Four strictly correlated electrons in a row of two Gaussian dots

On a continuous line, the density ρ is a sum of normalized peaks, with weights 2 for exp(−x²) and 2 for exp(−(x − 2)²). Pairs at distance d repel with w = 1/(d + 1). V is the least mean repulsion of any plan, a joint distribution of the four positions with density ρ.

Bounds on the repulsion are rounded outwards (lower ones down, upper ones up), but the terms of a sum to the nearest. Gaps come from the printed numbers.

Let N(x) be the mean number to the left of x. For falling, convex w, Seidl's plan is optimal (Colombo, De Pascale and Di Marino): draw t uniformly from (0, 1), and put the electrons where N(x) = t, t + 1, t + 2 and t + 3. It keeps the count in every interval as steady as whole numbers allow. Here the electrons' territories meet at x = 0.00, 1.00 and 2.00.

To bound its energy, cut t into K equal slices. Since w is convex, a pair's mean repulsion in a slice is at least w at its mean distance (Jensen), and at most the chord of w there, drawn across all distances that the positions' ranges allow (w at the least, if they are unbounded). For K = 5, with the chords from unrounded positions:
t | ranges of the positions | mean positions | repulsion ≥ | ≤
0 to 0.2 | −∞ to −0.91, 0.00 to 0.17, 1.00 to 1.24, 2.00 to 2.18 | −1.24, 0.08, 1.12, 2.09 | 0.4310 + 0.2976 + 0.2309 + 0.4902 + 0.3322 + 0.5076 ≥ 2.289 | 2.468
0.2 to 0.4 | −0.91 to −0.60, 0.17 to 0.35, 1.24 to 1.45, 2.18 to 2.37 | −0.7388, 0.2597, 1.3471, 2.2746 | 0.5004 + 0.3241 + 0.2492 + 0.4791 + 0.3317 + 0.5188 ≥ 2.403 | 2.426
0.4 to 0.6 | −0.60 to −0.37, 0.35 to 0.55, 1.45 to 1.65, 2.37 to 2.60 | −0.48, 0.45, 1.55, 2.48 | 0.51813 + 0.33003 + 0.25253 + 0.47619 + 0.33003 + 0.51813 ≥ 2.425 | 2.446
0.6 to 0.8 | −0.37 to −0.18, 0.55 to 0.76, 1.65 to 1.83, 2.60 to 2.91 | −0.2746, 0.6529, 1.7403, 2.7388 | 0.5188 + 0.3317 + 0.2492 + 0.4791 + 0.3241 + 0.5004 ≥ 2.403 | 2.426
0.8 to 1 | −0.18 to 0.00, 0.76 to 1.00, 1.83 to 2.00, 2.91 to ∞ | −0.09, 0.88, 1.92, 3.24 | 0.5076 + 0.3322 + 0.2309 + 0.4902 + 0.2976 + 0.4310 ≥ 2.289 | 2.468

Averaging over the slices, with the last upper bound standing for V in gap/V:
K | V ≥ | V ≤ | gap/V | time
1 | 2.35 | 3.98 | 69% | 0.01 s
2 | 2.35 | 2.78 | 18% | 0.01 s
5 | 2.3618 | 2.4468 | 3.6% | 0.02 s
20 | 2.3640 | 2.3740 | 0.42% | 0.08 s
100 | 2.36442 | 2.36553 | 0.047% | 0.3 s
500 | 2.364467 | 2.364618 | 0.0064% | 2 s

The dual certificate is the Kantorovich potential u, whose slope at x is the leftward force from the other electrons when one is at x. With u(−∞) = 0, uncertified and from unrounded positions:
x | ρ | N(x) | the others | u′ | u
−1.5 | 0.12 | 0.034 | 0.0, 1.0, 2.0 | 0.29 | 0.91
−1 | 0.42 | 0.157 | 0.1, 1.2, 2.1 | 0.38 | 1.07
−0.5 | 0.88 | 0.480 | 0.4, 1.5, 2.5 | 0.44 | 1.28
0 | 1.1 | 1.005 | −2.0, 1.0, 2.0 | 0.25 | 1.50
0.5 | 1.0 | 1.554 | −0.4, 1.6, 2.5 | 0.06 | 1.55
1.5 | 1.0 | 2.446 | −0.5, 0.4, 2.4 | −0.06 | 1.55
2 | 1.1 | 2.995 | 0.0, 1.0, 4.0 | −0.25 | 1.50
2.5 | 0.88 | 3.520 | −0.5, 0.5, 1.6 | −0.44 | 1.28
3 | 0.42 | 3.843 | −0.1, 0.8, 1.9 | −0.38 | 1.07
3.5 | 0.12 | 3.966 | 0.0, 1.0, 2.0 | −0.29 | 0.91

Moving the peaks, with their shapes fixed (K = 200):
centres | V ≥ | V ≤
0, 1 | 2.90334 | 2.90390
0, 1.5 | 2.62549 | 2.62599
0, 3 | 1.99257 | 1.99299
0, 4 | 1.77121 | 1.77163